Four strictly correlated electrons in a harmonic wire

On a continuous line, ρ is the density of oscillator levels of unit length, occupied by 1 in n = 0, 2 in n = 1 and 1 in n = 2. Pairs at distance d repel with w = 1/(d + 1). V is the least mean repulsion of any plan, a joint distribution of the four positions with density ρ.

Bounds on the repulsion are rounded outwards (lower ones down, upper ones up), but the terms of a sum to the nearest. Gaps come from the printed numbers.

Let N(x) be the mean number to the left of x. For falling, convex w, Seidl's plan is optimal (Colombo, De Pascale and Di Marino): draw t uniformly from (0, 1), and put the electrons where N(x) = t, t + 1, t + 2 and t + 3. It keeps the count in every interval as steady as whole numbers allow. Here the electrons' territories meet at x = −1.04, 0.00 and 1.04.

To bound its energy, cut t into K equal slices. Since w is convex, a pair's mean repulsion in a slice is at least w at its mean distance (Jensen), and at most the chord of w there, drawn across all distances that the positions' ranges allow (w at the least, if they are unbounded). For K = 5, with the chords from unrounded positions:
t | ranges of the positions | mean positions | repulsion ≥ | ≤
0 to 0.2 | −∞ to −1.88, −1.04 to −0.86, 0.00 to 0.23, 1.04 to 1.21 | −2.19, −0.95, 0.12, 1.12 | 0.4464 + 0.3021 + 0.2320 + 0.4831 + 0.3257 + 0.5000 ≥ 2.289 | 2.463
0.2 to 0.4 | −1.88 to −1.60, −0.86 to −0.67, 0.23 to 0.46, 1.21 to 1.39 | −1.73, −0.76, 0.35, 1.30 | 0.5076 + 0.3247 + 0.2481 + 0.4739 + 0.3268 + 0.5128 ≥ 2.393 | 2.415
0.4 to 0.6 | −1.60 to −1.39, −0.67 to −0.46, 0.46 to 0.67, 1.39 to 1.60 | −1.493, −0.566, 0.566, 1.493 | 0.5189 + 0.3269 + 0.2509 + 0.4690 + 0.3269 + 0.5189 ≥ 2.411 | 2.433
0.6 to 0.8 | −1.39 to −1.21, −0.46 to −0.23, 0.67 to 0.86, 1.60 to 1.88 | −1.30, −0.35, 0.76, 1.73 | 0.5128 + 0.3268 + 0.2481 + 0.4739 + 0.3247 + 0.5076 ≥ 2.393 | 2.415
0.8 to 1 | −1.21 to −1.04, −0.23 to 0.00, 0.86 to 1.04, 1.88 to ∞ | −1.12, −0.12, 0.95, 2.19 | 0.5000 + 0.3257 + 0.2320 + 0.4831 + 0.3021 + 0.4464 ≥ 2.289 | 2.463

Averaging over the slices, with the last upper bound standing for V in gap/V:
K | V ≥ | V ≤ | gap/V | time
1 | 2.35 | 3.96 | 68% | 0.02 s
2 | 2.35 | 2.76 | 17% | 0.02 s
5 | 2.3550 | 2.4378 | 3.5% | 0.04 s
20 | 2.3573 | 2.3669 | 0.41% | 0.2 s
100 | 2.35765 | 2.35874 | 0.046% | 0.8 s
500 | 2.357699 | 2.357849 | 0.0064% | 4 s

The dual certificate is the Kantorovich potential u, whose slope at x is the leftward force from the other electrons when one is at x. With u(−∞) = 0, uncertified and from unrounded positions:
x | ρ | N(x) | the others | u′ | u
−2.5 | 0.10 | 0.025 | −1.0, 0.0, 1.1 | 0.29 | 0.91
−2 | 0.43 | 0.144 | −0.9, 0.2, 1.2 | 0.39 | 1.08
−1.5 | 0.96 | 0.491 | −0.6, 0.6, 1.5 | 0.44 | 1.29
−1 | 1.1 | 1.041 | −2.4, 0.0, 1.1 | 0.17 | 1.49
−0.5 | 0.93 | 1.563 | −1.4, 0.6, 1.6 | 0.06 | 1.53
0.5 | 0.93 | 2.437 | −1.6, −0.6, 1.4 | −0.06 | 1.53
1 | 1.1 | 2.959 | −1.1, 0.0, 2.4 | −0.17 | 1.49
1.5 | 0.96 | 3.509 | −1.5, −0.6, 0.6 | −0.44 | 1.29
2 | 0.43 | 3.856 | −1.2, −0.2, 0.9 | −0.39 | 1.08
2.5 | 0.10 | 3.975 | −1.1, 0.0, 1.0 | −0.29 | 0.91